Raising a lower bound with many small moment matrices: the π electrons of formyl chloride with its O–C bond stretched to 1.70 Å

Formyl chloride (CHClO, SMILES O=CCl), with its O–C bond stretched from 1.18 to 1.70 Å. We keep 4 electrons in 3 localized RHF/cc-pVDZ orbitals, and freeze the other 28. Filled in the mean field: 1 = π(O–C), 2 = p(Cl). Empty: 3 = π*(O–C).

Let a_p and b_p remove an up and a down electron from orbital p, and E_pq = a_p†a_q + b_p†b_q. Then H = Σ h_pq E_pq + ½ Σ (pq|rs) (E_pq E_rs − δ_qr E_ps) is defined by these rounded integrals, with h_pq = h_qp and (pq|rs) = (qp|rs) = (rs|pq). Any others are set to zero. That can drop small repulsion integrals, apart from their mean field, which we add to h. With that and the rounding, this H is only a model of the active space. Energies are in millihartree.
h11 = −1462, h22 = −1424, h33 = −1165, h12 = −14, h13 = −65, h23 = 9
(11|11) = 643, (11|22) = 193, (11|33) = 369, (22|22) = 500, (22|33) = 301, (33|33) = 525
(12|12) = 4, (13|13) = 90, (23|23) = 40
(11|12) = −15, (11|13) = 134, (11|23) = −42, (22|12) = −3, (22|13) = −39, (22|23) = 59, (33|12) = 19, (33|13) = −58, (33|23) = −65
(12|13) = −16, (12|23) = −9, (13|23) = 10

E₀ is the lowest energy of this finite-basis H for 4 electrons with total spin 0. ⟨H⟩ is linear in the moments γ_pq = ⟨E_pq⟩ and Γ(pq|rs) = ⟨E_pq E_rs⟩ − δ_qr γ_ps, the spin-free one- and two-electron reduced density matrices (RDMs). As H is real, we can take the state to be real, with γ_pq = γ_qp and Γ(pq|rs) = Γ(rs|pq) = Γ(qp|sr). Minimizing ⟨H⟩ over all values of the moments that meet a chosen set of necessary conditions is a semidefinite program, and gives a lower bound (the variational 2-RDM method, or bootstrap).

Our operators are the excitations E_pq, the triplet excitations M_pq = √6 b_p†a_q, the singlet pairs S_pq = b_q a_p + b_p a_q, the triplet pairs T_pq = √6 a_q a_p, the hole pairs S† and T†, and c_p = √2 a_p and c†. The square roots only clear fractions. Averaging a state over all directions of its spin leaves γ and Γ unchanged, so we always do so, for trial states too. Then γ and Γ determine the averages of our operators' products. Normal ordering gives
⟨E_pq†E_rs⟩ = δ_pr γ_qs + Γ(qp|rs)
⟨M_pq†M_rs⟩ = 3δ_pr γ_qs − Γ(qp|rs) − 2Γ(qs|rp)
⟨S_pq†S_rs⟩ = Γ(pr|qs) + Γ(ps|qr)
For holes, add 2δ_pq w_rs + 2δ_rs w_pq − δ_ps w_rq − δ_rq w_ps to each Γ(pq|rs), where w = δ − γ.

The N-representability conditions that we impose are:
- Sum rules, two for the number of electrons and one for the total spin: R = Σ γ_pp − 4, R_pq = Σ_r Γ(pq|rr) − 3γ_pq and V_pq = Σ_r Γ(pr|rq) are zero.
- Box bounds: 0 ≤ γ_pp ≤ 2, 0 ≤ Γ(pp|qq) ≤ 4, and any other γ is within ±1 and Γ within ±2.
- ⟨A†A⟩ ≥ 0 for each single operator A above.
- The square O†O has ⟨O†O⟩ ≥ 0 for every real combination O of the operators in a chosen basis, so that their moment matrix ⟨A†B⟩ is positive semidefinite. It has a block for each type of operator, and the constant 1 counts as type E. Complete blocks give the P (S, T), Q (S†, T†) and G (E, M) conditions. With only two holes, Q alone would already be exact.

This H is small enough to diagonalize, so we do that first. To make a trial state, we take the main kets of the exact lowest state, and optimize and round their amplitudes. This trial state, which we don't normalize, gives an upper bound. In its kets, pq creates the singlet pair a_p†b_q† + a_q†b_p†, and pp creates a_p†b_p†.
ψ = 200|11 22⟩ − 29|22 33⟩ − 18|13 22⟩ − 7|11 33⟩ + 4|12 33⟩
Its energy is U ≈ −3880.048, and its correlation energy, counted from its first ket, is 15.0. The orbitals hold 1.94, 2.00 and 0.06 electrons. By the gap we mean U minus the lower bound, and by a gain or loss a rise or fall of the lower bound. We also solve with complete blocks beforehand, and use that bound and E₀ to judge our progress and decide when to stop.

We start with an empty basis. The bound is then −6112.

Small matrices are cheaper than large ones, so instead of enlarging that basis we now choose small sets of operators of one type, and require each set's own moment matrix to be positive semidefinite. Sets may overlap. A step can start a new set, extend one, or merge two, and its cost is the number of new entries below the diagonal. At each step we look for moves that would rule out the current minimizer, and shortlist them by cheap estimates that use ψ. We try each candidate by solving again, and keep the one that gains most for its cost. Those that we show or work through are picked afterwards: the best of each sort of move, and a random sample of the others. Choices are made before rounding, and ties or very near ties are broken arbitrarily. Gains, losses and computed bounds follow from the rounded gaps, so a very small gain or loss shows as zero. Moments, matrix entries, weights and other diagnostics are each rounded from unrounded values, so they can disagree in the last digits, or show as zero when small. Numbers are computed in floating point unless they are called proved. Proved bounds are rounded outwards, and the windows between them come from the printed numbers, as do percentages. By the minimizer we mean the optimal moments, taken near their analytic centre if they aren't unique.

Step 1, showing only what we keep:
step | gap | choice | cost | gain
1 | 2232 | start {M11, M13} | 1 | 971

The dual solution is a certificate: it writes ⟨H⟩ as the bound plus nonnegative terms, such as weighted squares. A term's slack is its value in ψ, so the slacks add up to the gap and show where the bound, or ψ, falls short. In a tight certificate, an operator's square can therefore have a large weight only if the operator nearly annihilates ψ. A certificate's split into squares isn't unique, so squares that we quote in different places can come from different splits.

Step 2. The gap is 1261. We try 22 candidates, and show 5.
Terms with most slack, taking at most one from each block: 156(2 + Γ(22|23)) has 313; 92(2 − Γ(23|33)) has 184; 78(2 − Γ(11|23)) has 156.
The off-diagonal moments that lower the minimizer's energy most, relative to ψ, are Γ(23|33) = 2 (0.00 in ψ; coefficient −130 in ⟨H⟩, counting every term with this moment), Γ(22|23) = −2 (0.00 in ψ; coefficient 118 in ⟨H⟩), Γ(13|33) = 2 (0.03 in ψ; coefficient −116 in ⟨H⟩) and Γ(11|23) = 2 (0.00 in ψ; coefficient −84 in ⟨H⟩).
The minimizer has Γ(23|33) = 2 (0.00 in ψ; coefficient −130 in ⟨H⟩), γ33 = 0, Γ(22|33) = 0, Γ(23|32) = 0 and Γ(33|33) = 0. For O = M23 + M33,
⟨O†O⟩ = [3γ33 − 2Γ(22|33) − Γ(23|32)] + [3γ33 − 3Γ(33|33)] − 6Γ(23|33) = 0.00 + 0.00 − 12.00 = −12.00, against less than 0.1 in ψ.
candidate | a violated O | ⟨O†O⟩ | in ψ | cost | gain
add M23 to {M11, M13} | M13 − M23 | −12 | 0.1 | 2 | 242
start {E32, E33} | E33 − 0.7 E32 | −2.8 | 1.0 | 1 | 147
start {M13, M22} | M13 − M22 | −12 | 0.1 | 1 | 40
start {M23, M33} | M23 + M33 | −12 | <0.1 | 1 | 184
start {S22†, S23†} | S22† + S23† | −11 | <0.1 | 1 | 624
We start {S22†, S23†}.

Step 3. The gap is 637. We try 24 candidates, and show 8.
Terms with most slack: 90(2 + Γ(13|13)) has 155; 40(2 + Γ(23|23)) has 77.
Off the diagonal, the energy is lowered most by Γ(23|33) = 2 (0.00 in ψ; coefficient −130 in ⟨H⟩), Γ(13|33) = 2 (0.03 in ψ; coefficient −116 in ⟨H⟩), Γ(13|13) = −2 (−0.28 in ψ; coefficient 90 in ⟨H⟩) and Γ(23|23) = −2 (−0.07 in ψ; coefficient 40 in ⟨H⟩).
The minimizer has Γ(12|33) = −2 (−0.01 in ψ; coefficient 38 in ⟨H⟩), γ22 = 2, γ33 = 0, Γ(12|21) = −2 and Γ(33|33) = 0. For O = E12 + E33,
⟨O†O⟩ = [γ22 + Γ(12|21)] + [γ33 + Γ(33|33)] + 2Γ(12|33) = 0.00 + 0.00 − 4.00 = −4.00, against 0.13 in ψ.
candidate | a violated O | ⟨O†O⟩ | in ψ | cost | gain
add M31 to {M11, M13} | M13 − 0.6 M31 | −5.0 | 1.2 | 2 | 170
start {E12, E33} | E12 + E33 | −4.0 | 0.13 | 1 | 57
start {M12, M33} | M12 − M33 | −12 | 0.2 | 1 | 128
start {M13, M22} | M13 − M22 | −12 | 0.1 | 1 | 40
start {M13, M23} | M13 − M23 | −12 | 0.1 | 1 | 86
start {M13, M33} | M13 + M33 | −12 | <0.1 | 1 | 40
start {M23, M33} | M23 + M33 | −12 | <0.1 | 1 | 28
start {S11†, S33†} | S11† + 0.6 S33† | −3.4 | 0.80 | 1 | 167
We start {S11†, S33†}.

Step 4. The gap is 470. We try 23 candidates, and show 6.
Terms with most slack: 40(2 + Γ(23|23)) has 77; 35(2 + Γ(13|32)) has 71; 32(2 − Γ(12|13)) has 64.
Off the diagonal, the energy is lowered most by Γ(23|33) = 2 (0.00 in ψ; coefficient −130 in ⟨H⟩), Γ(13|33) = 2 (0.03 in ψ; coefficient −116 in ⟨H⟩) and Γ(23|23) = −2 (−0.07 in ψ; coefficient 40 in ⟨H⟩).
The minimizer has Γ(13|32) = −2 (0.01 in ψ; coefficient 20 in ⟨H⟩) and Γ(12|33) = −2 (−0.01 in ψ; coefficient 38 in ⟨H⟩). For A = S13† and B = S23†,
⟨A†A⟩ = 2 − γ11 − γ33 + Γ(11|33) + Γ(13|31) = 0.03
⟨A†B⟩ = −γ12 + Γ(12|33) + Γ(13|32) = −4, ⟨B†B⟩ = 2 − γ22 − γ33 + Γ(22|33) + Γ(23|32) = 0
So O = A + B has ⟨O†O⟩ = −8.0, against 0.03 in ψ.
candidate | a violated O | ⟨O†O⟩ | in ψ | cost | gain
add S13† to {S22†, S23†} | S13† − S22† | −8.0 | 0.06 | 2 | 164
start {M21, M23} | M21 − M23 | −12 | <0.1 | 1 | 40
start {M23, M33} | M23 + M33 | −12 | <0.1 | 1 | 28
start {S13, S23, S33} | S13 + S23 − S33 | −24 | 0.1 | 3 | 185
start {S13†, S23†} | S13† + S23† | −8.0 | 0.03 | 1 | 128
start {S22†, S33†} | S22† + 0.6 S33† | −3.4 | 1.2 | 1 | 79
We start {S13†, S23†}.

Step 5. The gap is 342. We try 22 candidates, and show 8.
Slack in each block or other part of the certificate, leaving out any that rounds to zero: box bounds 340, S† 2.
The minimizer has Γ(13|22) = −1.96 (−0.30 in ψ; coefficient −78 in ⟨H⟩) and Γ(12|23) = −1.98 (0.15 in ψ; coefficient −18 in ⟨H⟩). For A = M21 and B = M23,
⟨A†A⟩ = 3γ11 − 2Γ(11|22) − Γ(12|21) = 0.00
⟨A†B⟩ = 3γ13 − Γ(12|23) − 2Γ(13|22) = 5.93, ⟨B†B⟩ = 3γ33 − 2Γ(22|33) − Γ(23|32) = 0.00
So O = A − B has ⟨O†O⟩ = −12, against less than 0.1 in ψ.
candidate | a violated O | ⟨O†O⟩ | in ψ | cost | gain
merge {S22†, S23†} and {S11†, S33†} | S22† + 0.8 S11† + 0.5 S33† | −10 | 0.5 | 4 | 164
add S23† to {S11†, S33†} | S11† − S23† | −7.9 | 0.08 | 2 | 78
start {E13, E21} | E13 − E21 | −3.9 | 0.08 | 1 | 64
start {M11, M23} | M11 − M23 | −12 | <0.1 | 1 | 28
start {M12, M22} | M12 − M22 | −12 | 0.1 | 1 | 46
start {M21, M23} | M21 − M23 | −12 | <0.1 | 1 | 40
start {S13†, S22†, S33†} | S13† − S22† − 0.7 S33† | −17 | 1.3 | 3 | 132
start {S22†, S33†} | S22† + 0.6 S33† | −3.4 | 1.2 | 1 | 78
We start {S22†, S33†}.

Step 6. The gap is 263.5. We try 22 candidates, and show 7.
Terms with most slack: 32(2 − Γ(12|13)) has 64; 22(2 + Γ(12|22)) has 44.
Off the diagonal, the energy is lowered most by Γ(23|33) = 2 (0.00 in ψ; coefficient −130 in ⟨H⟩), Γ(13|33) = 2 (0.03 in ψ; coefficient −116 in ⟨H⟩), Γ(12|13) = 2 (0.00 in ψ; coefficient −32 in ⟨H⟩) and Γ(11|12) = 2 (0.00 in ψ; coefficient −30 in ⟨H⟩).
The minimizer has Γ(12|32) = 2 (−0.01 in ψ; coefficient −18 in ⟨H⟩). For A = S13† and B = S22†,
⟨A†A⟩ = 2 − γ11 − γ33 + Γ(11|33) + Γ(13|31) = 0.03
⟨A†B⟩ = 2Γ(12|32) = 4, ⟨B†B⟩ = 4 − 4γ22 + 2Γ(22|22) = 0.01
So O = A − B has ⟨O†O⟩ = −8.0, against 0.06 in ψ.
candidate | a violated O | ⟨O†O⟩ | in ψ | cost | gain
merge {S22†, S23†} and {S13†, S23†} | S13† − S22† | −8.0 | 0.06 | 1 | 35.8
add S23† to {S11†, S33†} | S11† − S23† | −7.9 | 0.08 | 2 | 77.8
start {M12, M23} | M12 + M23 | −12 | 0.2 | 1 | 35.7
start {M13, M33} | M13 + M33 | −12 | <0.1 | 1 | 39.4
start {M21, M22} | M21 − M22 | −12 | <0.1 | 1 | 26.0
start {S11†, S23†} | S11† − S23† | −7.9 | 0.08 | 1 | 63.7
start {S13†, S22†} | S13† − S22† | −8.0 | 0.06 | 1 | 35.8
We start {S11†, S23†}.

Step 7. The gap is 199.8. We try 22 candidates, and show 7.
The minimizer has Γ(12|22) = −2 (−0.01 in ψ; coefficient −6 in ⟨H⟩), γ11 = 1.94, γ12 = −0.01, γ22 = 1.99, Γ(11|22) = 3.88, Γ(12|21) = −1.94 and Γ(22|22) = 1.99. For O = S12† + S22†,
⟨O†O⟩ = [2 − γ11 − γ22 + Γ(11|22) + Γ(12|21)] + [4 − 4γ22 + 2Γ(22|22)] + 2[2Γ(12|22) − 2γ12] = 0.01 + 0.02 − 7.96 = −7.93, against 0.01 in ψ.
candidate | a violated O | ⟨O†O⟩ | in ψ | cost | gain
merge {S22†, S23†} and {S13†, S23†} | S13† − S22† | −8.0 | 0.06 | 1 | 35.9
add S12† to {S22†, S33†} | S12† + S22† | −7.9 | 0.01 | 2 | 65.2
start {E13, E33} | E13 − E33 | −3.8 | 0.13 | 1 | 38.0
start {M11, M12} | M11 + M12 | −12 | 0.2 | 1 | 45.4
start {M11, M23} | M11 − M23 | −12 | <0.1 | 1 | 27.9
start {M12, M22} | M12 − M22 | −12 | 0.1 | 1 | 45.8
start {S13†, S22†} | S13† − S22† | −8.0 | 0.06 | 1 | 35.9
We start {M12, M22}.

Step 8. The gap is 154.0. We try 23 candidates, and show 7.
Slack by part: box bounds 153, S† 1.
The minimizer has Γ(12|32) = 2 (−0.01 in ψ; coefficient −18 in ⟨H⟩), γ11 = 1.94, γ22 = 1.99, γ33 = 0.06, Γ(11|33) = 0.03, Γ(13|31) = 0.01 and Γ(22|22) = 1.99. For O = S13† − S22†,
⟨O†O⟩ = [2 − γ11 − γ33 + Γ(11|33) + Γ(13|31)] + [4 − 4γ22 + 2Γ(22|22)] − 4Γ(12|32) = 0.04 + 0.02 − 8.00 = −7.94, against 0.06 in ψ.
candidate | a violated O | ⟨O†O⟩ | in ψ | cost | gain
merge {S22†, S23†} and {S13†, S23†} | S13† − S22† | −7.9 | 0.06 | 1 | 35.8
add S13† to {S22†, S33†} | S13† − S22† | −7.9 | 0.06 | 2 | 53.8
start {M13, M33} | M13 + M33 | −12 | <0.1 | 1 | 39.4
start {M23, M33} | M23 + M33 | −12 | <0.1 | 1 | 27.8
start {M31, M33} | M33 + 0.6 M31 | −5.0 | 1.5 | 1 | 17.5
start {S12, S33} | S33 + 0.8 S12 | −5.1 | 1.2 | 1 | 35.5
start {S13†, S33†} | S13† − 0.6 S33† | −3.4 | 1.0 | 1 | 17.6
We start {M13, M33}.

Step 9. The gap is 114.6. We try 23 candidates, and show 7.
candidate | a violated O | ⟨O†O⟩ | in ψ | cost | gain
merge {S22†, S23†} and {S13†, S23†} | S13† − S22† | −8.0 | 0.06 | 1 | 35.8
add M32 to {M13, M33} | M33 + 0.6 M32 | −5.0 | 2.1 | 2 | 45.7
start {M12, M21} | M12 − M21 | −12 | 0.2 | 1 | 7.9
start {M23, M31} | M23 − 0.6 M31 | −5.1 | 1.9 | 1 | 37.9
start {S12†, S13†} | S12† + S13† | −7.9 | 0.02 | 1 | 27.9
start {S12†, S33†} | S12† + 0.6 S33† | −3.4 | 1.3 | 1 | 38.7
start {S13†, S22†} | S13† − S22† | −8.0 | 0.06 | 1 | 35.8
We start {S12†, S33†}.

Step 10. The gap is 75.9. We try 23 candidates, and show 8.
Slack by part: box bounds 74, M 1, S† 1.
Terms with most slack: 18(2 − Γ(12|32)) has 36; 14(2 − Γ(23|33)) has 28; 4.0(2 + Γ(12|12)) has 8.
candidate | a violated O | ⟨O†O⟩ | in ψ | cost | gain
merge {S22†, S23†} and {S13†, S23†} | S13† − S22† | −8.0 | 0.06 | 1 | 35.9
merge {S11†, S33†} and {S11†, S23†} | S23† − 0.6 S33† | −3.4 | 1.4 | 1 | 14.2
add S13† to {S22†, S23†} | S13† − S22† | −8.0 | 0.06 | 2 | 35.9
start {E32, E33} | E33 − 0.7 E32 | −1.7 | 1.0 | 1 | 13.4
start {M23, M33} | M23 + M33 | −12 | <0.1 | 1 | 27.8
start {S23, S33} | S23 − S33 | −7.8 | 0.13 | 1 | 27.3
start {S13†, S22†} | S13† − S22† | −8.0 | 0.06 | 1 | 35.9
start {S23†, S33†} | S23† − 0.6 S33† | −3.4 | 1.4 | 1 | 13.5
We merge {S22†, S23†} and {S13†, S23†}.

Step 11. The gap is 40.0. We try 21 candidates, and show 6.
Slack by part: box bounds 38.0, M 0.5, S† 1.5.
Terms with most slack: 14(2 − Γ(23|33)) has 28; 4.0(2 + Γ(12|12)) has 8.
candidate | a violated O | ⟨O†O⟩ | in ψ | cost | gain
merge {S11†, S33†} and {S11†, S23†} | S23† − 0.6 S33† | −3.4 | 1.4 | 1 | 14.2
merge {S22†, S33†} and {S13†, S22†, S23†} | S23† − 0.6 S33† + 0.02 S13† | −3.4 | 1.4 | 2 | 13.4
add M23 to {M13, M33} | M23 + M33 | −12 | <0.1 | 2 | 29.8
add S33† to {S11†, S23†} | S23† − 0.6 S33† | −3.4 | 1.4 | 2 | 14.2
start {M23, M33} | M23 + M33 | −12 | <0.1 | 1 | 27.8
start {S12†, S13†} | S12† + S13† | −7.9 | 0.02 | 1 | 27.8
We start {S12†, S13†}.

Step 12. The gap is 12.21. We try 21 candidates, and show 7.
Slack by part: box bounds 10.1, M 0.5, S† 1.6.
Terms with most slack: 4.0(2 + Γ(12|12)) has 8.0; 2.0(1 − γ12) has 2.0.
candidate | a violated O | ⟨O†O⟩ | in ψ | cost | gain
merge {S11†, S33†} and {S22†, S33†} | S11† + S22† | −7.9 | 0.12 | 1 | 8.06
add M21 to {M12, M22} | M12 − M21 | −12 | 0.2 | 2 | 9.95
add S11† to {S22†, S33†} | S11† + S22† | −7.9 | 0.12 | 2 | 8.06
start {1, E21} | E21 − 0.6 | −0.82 | 0.37 | 1 | 1.70
start {M21, M22} | M21 − M22 | −6.1 | 0.02 | 1 | 2.04
start {S11†, S22†} | S11† + S22† | −7.9 | 0.12 | 1 | 7.95
start {c1†, c2†} | c1† + c2† | −1.9 | 0.07 | 1 | 1.94
We merge {S11†, S33†} and {S22†, S33†}.

Step 13. The gap is 4.15. We try 18 candidates, and show 7.
The minimizer has Γ(11|12) = 1.03 (0.00 in ψ; coefficient −30 in ⟨H⟩), γ12 = 1 (−0.01 in ψ; coefficient −28 in ⟨H⟩), γ11 = 1.93, γ22 = 1.99, Γ(11|11) = 1.90 and Γ(12|21) = −1.91. For O = E12 − 0.4 E11,
⟨O†O⟩ = [γ22 + Γ(12|21)] + 0.16[γ11 + Γ(11|11)] − 0.8[γ12 + Γ(11|12)] = 0.08 + 0.61 − 1.62 = −0.93, against 0.68 in ψ.
candidate | a violated O | ⟨O†O⟩ | in ψ | cost | gain
merge {S12†, S33†} and {S11†, S22†, S33†} | S12† + S22† − 0.04 S11† | −4.1 | 0.01 | 2 | 2.32
add M21 to {M12, M22} | M21 − M22 | −6.1 | 0.02 | 2 | 2.06
add S22† to {S12†, S33†} | S12† + S22† | −4.1 | 0.01 | 2 | 2.06
start {1, E12} | E12 − 0.6 | −0.76 | 0.43 | 1 | 1.43
start {E11, E12} | E12 − 0.4 E11 | −0.93 | 0.68 | 1 | 1.47
start {M13, M23} | M13 + M23 | −5.8 | 0.17 | 1 | 1.93
start {S12†, S22†} | S12† + S22† | −4.1 | 0.01 | 1 | 2.04
We start {S12†, S22†}.

Step 14, showing only what we keep:
step | gap | choice | cost | gain
14 | 2.113 | merge {S11†, S23†} and {S13†, S22†, S23†} | 2 | 2.040

We stop here, because the gap meets our target of 0.260. We did try 25 more candidates, which would have gained up to 0.065, but we leave them out. We end with 8 sets and 15 entries, for which the bound is −3880.121 and the gap is 0.073:
set | loss if removed
M11, M13 | 0.000
M12, M22 | 21.86
M13, M33 | 39.5
S12†, S33† | 39.5
S12†, S13† | 27.95
S11†, S22†, S33† | 245.2
S12†, S22† | 2.013
S11†, S13†, S22†, S23† | 776
Merging all the sets of each type would take 25 entries and leave a gap of 0.008.

Completing every block, which gives all of P, Q and G, would leave a gap of 0.008. Adding the T1 and T2 conditions as well, ⟨O†O + OO†⟩ ≥ 0 for every cubic O, would leave 0.008.

For a proof in whole numbers, we take the conditions that we chose, and leave out operators or split blocks wherever that loses little. We then search for whole numbers near their sum-of-squares certificate for 400⟨H⟩, by lattice reduction and simulated annealing, having found nothing good enough for 40⟨H⟩ or 100⟨H⟩. Each Gram matrix Z below is given by its lower triangle. It is positive semidefinite, since in Gaussian elimination every pivot is positive, and so Σ Z_AB ⟨A†B⟩ ≥ 0.

M22: 11937
M12: −1467 181
Pivots: 11937, 0.71

M33: 2121
M13: 1333 839
Pivots: 2121, 1.2

S12†: 91388
S33†: 2000 44
Pivots: 91388, 0.23

S12†: 8546
S13†: 1400 232
Pivots: 8546, 2.7

S11†: 57252
S22†: 14970 53959
S33†: 9000 4000 1469
Pivots: 57252, 50045, 0.02

S22†: 347
S12†: 200 128
Pivots: 347, 13

S13†: 57941
S23†: 8800 55139
S22†: −1800 24800 54707
S11†: 36400 −3200 −14570 26331
Pivots: 57941, 53802, 42966, 3.5

Sum rules: −87217 R + 1672 R11 − 2400 R12 − 31200 R13 − 24172 R22 − 36400 R23 + 89433 R33 − 40238 V11 − 9600 V12 − 7200 V13 − 58043 V22 − 15600 V23 + 18904 V33
Subtract the averages of all these from 400⟨H⟩. For example, these coefficients of 400⟨H⟩ split as follows:
γ13: −52000 = −145600 (S†) + 93600 (sum rules)
Γ(11|13): 107200 = 145600 (S†) − 38400 (sum rules)
Γ(12|21): 1600 = −181 (M) + 100062 (S†) − 98281 (sum rules)
Γ(12|23): −7200 = −7200 (sum rules)
Γ(13|13): 36000 = 36000 (S†)
Γ(13|22): −31200 = −31200 (sum rules)
Γ(13|33): −46400 = −7998 (M) − 38400 (sum rules) − 2 (remainder)
Γ(23|23): 16000 = 16000 (S†)
The remainder is −1552052 − 2Γ(12|22) − 2Γ(13|33), which by the box bounds is at least −1552060.
So E₀ ≥ −1552060/400. The computed bound was −3880.121, so this shorter proof gives up 0.029.

With the trial state, we have proved −3880.150 ≤ E₀ ≤ −3880.047, a window of 0.103, or 0.69% of ψ's correlation energy. Our earlier diagonalization gave E₀ ≈ −3880.056, so the lower bound is off by 0.094 and the upper by 0.009.